Sharing out the kinetic energy in LiHeH₄⁸⁺ as a piece of the simple cubic lattice

Nuclei 1–6, of charges 1, 1, 1, 2, 3, 1, are fixed at (0,2,1), (1,0,0), (1,1,0), (1,1,1), (1,2,1) and (2,2,1), in units of 0.6. An electron in ℝ³, at distances r₁, …, r₆ from them, has H = −½Δ − 1/r₁ − 1/r₂ − 1/r₃ − 2/r₄ − 3/r₅ − 1/r₆ in atomic units. How well do fragments of fewer than 6 nuclei bound its ground energy E from below?

Bounds are rounded outwards (lower ones down, upper ones up). Gaps, and the percentages of them closed, come from the printed bounds.

The point group Cs makes the sites within {1,6} equivalent. The distances are
site | to 1 | to 2 | to 3 | to 4 | to 5 | to 6
1 | 0 | 1.47 | 1.04 | 0.849 | 0.6 | 1.2
2 | 1.47 | 0 | 0.6 | 0.849 | 1.34 | 1.47
3 | 1.04 | 0.6 | 0 | 0.6 | 0.849 | 1.04
4 | 0.849 | 0.849 | 0.6 | 0 | 0.6 | 0.849
5 | 0.6 | 1.34 | 0.849 | 0.6 | 0 | 0.6

If H is an average of Hamiltonians with charges on fewer sites, E is at least the average of their ground energies, since H's ground state is a trial state for each of these fragments. If each fragment's weight is shared among its images under Cs, it's enough to match the total charges 2 on {1,6}, 1 on {2}, 1 on {3}, 2 on {4} and 3 on {5}. Single atoms do best with charge 9 each and the weights 2/9, 1/9, 1/9, 2/9 and 1/3, which gives E ≥ −40.5. For more sites, a search with linear programs picks weights, and charges in steps of 0.5. Beyond pairs it skips some sets of sites, favouring the most spread out. Pairs are certified in spheroidal coordinates, larger fragments by Birman–Schwinger.

With nearest-neighbour pairs:
−½Δ − 5/r₁ − 4/r₅ (sites 0.6 apart) ≥ −19.94, weight 2/5
−½Δ − 5/r₂ − 4/r₃ (sites 0.6 apart) ≥ −19.94, weight 1/5
−½Δ − 4/r₃ − 5/r₄ (sites 0.6 apart) ≥ −19.94, weight 1/20
−½Δ − 5/r₄ − 4/r₅ (sites 0.6 apart) ≥ −19.94, weight 7/20
The charges add up: (2/5)(5) = 2 on {1,6}; (1/5)(5) = 1 on {2}; (1/5)(4) + (1/20)(4) = 1 on {3}; (1/20)(5) + (7/20)(5) = 2 on {4}; (2/5)(4) + (7/20)(4) = 3 on {5}. So E ≥ −(2/5)(19.94) − (1/5)(19.94) − (1/20)(19.94) − (7/20)(19.94) ≥ −19.94.

With all pairs:
−½Δ − 4.5/r₁ − 4.5/r₄ (sites 0.849 apart) ≥ −16.47, weight 2/9
−½Δ − 4.5/r₁ − 4.5/r₆ (sites 1.2 apart) ≥ −14.25, weight 1/9
−½Δ − 4.5/r₂ − 4.5/r₅ (sites 1.34 apart) ≥ −13.72, weight 2/9
−½Δ − 4.5/r₃ − 4.5/r₅ (sites 0.849 apart) ≥ −16.47, weight 2/9
−½Δ − 4.5/r₄ − 4.5/r₅ (sites 0.6 apart) ≥ −19.41, weight 2/9
The charges add up: (2/9)(4.5) + (1/9)(9) = 2 on {1,6}; (2/9)(4.5) = 1 on {2}; (2/9)(4.5) = 1 on {3}; (2/9)(4.5) + (2/9)(4.5) = 2 on {4}; (2/9)(4.5) + (2/9)(4.5) + (2/9)(4.5) = 3 on {5}. So E ≥ −(2/9)(16.47) − (1/9)(14.25) − (2/9)(13.72) − (2/9)(16.47) − (2/9)(19.41) ≥ −16.27.

With triples:
−½Δ − 2.5/r₁ − 4/r₂ − 3.5/r₅ (sites 1.47, 0.6, 1.34 apart) ≥ −13.75, weight 28/405
−½Δ − 4/r₁ − 3.5/r₄ − 4/r₆ (sites 0.849, 1.2, 0.849 apart) ≥ −17.14, weight 37/162
−½Δ − 1/r₂ − 2.5/r₄ − 3.5/r₅ (sites 0.849, 1.34, 0.6 apart) ≥ −11.57, weight 49/162
−½Δ − 1.5/r₂ − 2.5/r₄ − 3.5/r₅ ≥ −12.01, weight 19/810
−½Δ − 2.5/r₂ − 2.5/r₄ − 4/r₅ ≥ −14.61, weight 25/162
−½Δ − 4.5/r₃ − 4.5/r₅ (sites 0.849 apart) ≥ −16.47, weight 2/9
The charges add up: (28/405)(2.5) + (37/162)(8) = 2 on {1,6}; (28/405)(4) + (49/162)(1) + (19/810)(1.5) + (25/162)(2.5) = 1 on {2}; (2/9)(4.5) = 1 on {3}; (37/162)(3.5) + (49/162)(2.5) + (19/810)(2.5) + (25/162)(2.5) = 2 on {4}; (28/405)(3.5) + (49/162)(3.5) + (19/810)(3.5) + (25/162)(4) + (2/9)(4.5) = 3 on {5}. So E ≥ −(28/405)(13.75) − (37/162)(17.14) − (49/162)(11.57) − (19/810)(12.01) − (25/162)(14.61) − (2/9)(16.47) ≥ −14.57.

With quadruples:
−½Δ − 2/r₁ − 0.5/r₂ − 3.5/r₃ − 3.5/r₅ (sites 1.47, 1.04, 0.6, 0.6, 1.34, 0.849 apart) ≥ −14.70, weight 1/4
−½Δ − 1.5/r₁ − 0.5/r₂ − 3/r₄ − 3/r₅ (sites 1.47, 0.849, 0.6, 0.849, 1.34, 0.6 apart) ≥ −13.15, weight 1/6
−½Δ − 1.5/r₁ − 1/r₂ − 2.5/r₄ − 3/r₅ ≥ −12.39, weight 1/3
−½Δ − 2/r₁ − 1/r₂ − 3/r₄ − 3/r₅ ≥ −14.44, weight 1/24
−½Δ − 2/r₁ − 2.5/r₂ − 2.5/r₄ − 3/r₅ ≥ −14.60, weight 1/6
−½Δ − 4/r₁ − 3/r₃ − 3/r₄ − 4/r₆ (sites 1.04, 0.849, 1.2, 0.6, 1.04, 0.849 apart) ≥ −20.33, weight 1/24
The charges add up: (1/4)(2) + (1/6)(1.5) + (1/3)(1.5) + (1/24)(2) + (1/6)(2) + (1/24)(8) = 2 on {1,6}; (1/4)(0.5) + (1/6)(0.5) + (1/3)(1) + (1/24)(1) + (1/6)(2.5) = 1 on {2}; (1/4)(3.5) + (1/24)(3) = 1 on {3}; (1/6)(3) + (1/3)(2.5) + (1/24)(3) + (1/6)(2.5) + (1/24)(3) = 2 on {4}; (1/4)(3.5) + (1/6)(3) + (1/3)(3) + (1/24)(3) + (1/6)(3) = 3 on {5}. So E ≥ −(1/4)(14.70) − (1/6)(13.15) − (1/3)(12.39) − (1/24)(14.44) − (1/6)(14.60) − (1/24)(20.33) ≥ −13.88.

All 6 nuclei together, with 10 Sturmian shells each, give −13.334 ≤ E ≤ −13.293 in 1.6 s. Gaps are measured from −13.293.
fragments | site sets tried | lower | gap/(−E) | previous gap closed | added time
atoms | 5 | −40.5 | 205% | – | –
nearest-neighbour pairs | 4 | −19.94 | 50% | 76% | 0.3 s
all pairs | 11 | −16.27 | 22% | 55% | 0.4 s
triples | 8 | −14.57 | 9.6% | 57% | 12 s
quadruples | 6 | −13.88 | 4.4% | 54% | 40 s

By weight, the chosen pairs are 0.942 apart, against 0.930 over all 15 pairs. Searching again without one pair and its equivalents takes −16.27 to −17.13 for {4,5}, −16.84 for {2,5}, −16.61 for {1,4}, −16.61 for {3,5} and −16.51 for {1,6}. The pair bound lets each fragment choose its own state, with these uncertified moments:
state | ⟨−½Δ⟩ | ⟨1/r⟩ at 1,6 | ⟨1/r⟩ at 2 | ⟨1/r⟩ at 3 | ⟨1/r⟩ at 4 | ⟨1/r⟩ at 5
{1,4}, charges 4.5, 4.5 | 8.93 | 2.82 | – | – | 2.82 | –
{1,6}, charges 4.5, 4.5 | 9.07 | 2.59 | – | – | – | –
{2,5}, charges 4.5, 4.5 | 9.30 | – | 2.56 | – | – | 2.56
{3,5}, charges 4.5, 4.5 | 8.93 | – | – | 2.82 | – | 2.82
{4,5}, charges 4.5, 4.5 | 10.1 | – | – | – | 3.28 | 3.28
all 6 | 5.4 | 1.54 | 0.883 | 1.41 | 2.14 | 3.01
On average they pay 9.29 of kinetic energy for 25.6 of attraction, where the real state pays 5.4 for 18.7.